Temple and Schur bounds for Fe₂Cu₂ as a butterfly

Sites 1, 2 are Fe³⁺ (s = 5/2); sites 3, 4 are Cu²⁺ (s = 1/2). H = Σ J Sᵢ·Sⱼ over 5 bonds (model values, cm⁻¹):
J = 60 on 1–2
J = 40 on 1–3, 1–4, 2–3
J = 36 on 2–4
Bound E(S), the lowest energy of total spin S, and find the ground state's spin.

Bounds are rounded outwards (lower ones down, upper ones up), and the squared elements w and the terms of Schur's sum are rounded up. Errors and differences come from the printed numbers.

With S(…) summing spins, H is H₀ = 60 S₁·S₂ + 40 S(1,2)·S(3,4) plus V = −4 S₂·S₄. If S(1,2) and S(3,4) have spins a and b, H₀ has Kambe's levels ε = 10 a(a+1) − 20 b(b+1) + 20 S(S+1) − 525. Also −4 S₂·S₄ ≥ −4×(5/2)×(1/2) = −5.

By Weyl, a sector's nth level is at least its nth ε − 5; ρ is this bound for n = 2. Its first Kambe state has ⟨H⟩ = η ≥ E, where each bond of V adds J × projection factors × the dot product of the groups it joins. V's squared elements w to other states follow from 6j symbols, and only nonzero ones are listed. Temple gives E ≥ η − Σw/(ρ − η) if η < ρ. The Schur complement gives E ≥ L if L < ρ and Σ w/(ε − 5 − L) ≤ η − L.

S = 1, 4 multiplets: (a, b) = (0, 1) at ε = −525, (1, 1) at −505, (1, 0) at −465, (2, 1) at −465.
  η = −525 + 0 = −525, and ρ = −510.
  To (1, 1) at −505: w = 4²×35/24 < 23.34
  To (1, 0) at −465: w = 4²×35/48 < 11.67
  Temple: E ≥ −525 − 35.01/15 ≥ −527.34.
  Schur: L = −526.62 works, as 23.34/16.62 + 11.67/56.62 ≤ 1.405 + 0.207 = 1.612 ≤ 1.62.

S = 0, 2 multiplets: (a, b) = (1, 1) at ε = −545, (0, 0) at −525.
  η = −545 − 4×(1/2)×(1/2)×(−2) = −543, and ρ = −530.
  To (0, 0) at −525: w = 4²×35/16 = 35
  Temple: E ≥ −543 − 35/13 ≥ −545.70.
  Schur: L = −545.29 works, as 35/15.29 ≤ 2.29 ≤ 2.29.

Diagonalization certifies −526.212 ≤ E(1) ≤ −526.211. Errors from that upper end, relative to η − E ≈ −525 + 526.211 = 1.211, with Schur and Ritz keeping the lowest Kambe states exactly:
  Weyl: ≥ −530 (313%)
  Temple: ≥ −527.34 (93%)
  1 state: ≥ −526.62 (34%), ≤ −525 (100%)
  2 states: ≥ −526.231 (1.7%), ≤ −526.05 (13%)
Second-order perturbation theory, −525 − 23.34/20 − 11.67/60 ≈ −526.36, is too low by 12% of η − E.

For other spins Weyl gives E(2) ≥ −430 from (1, 1), E(3) ≥ −270 from (2, 1), E(4) ≥ −50 from (3, 1), and no less for the rest. So S = 0 is lowest, by between −526.212 + 543 = 16.788 and −526.211 + 545.29 = 19.079 cm⁻¹.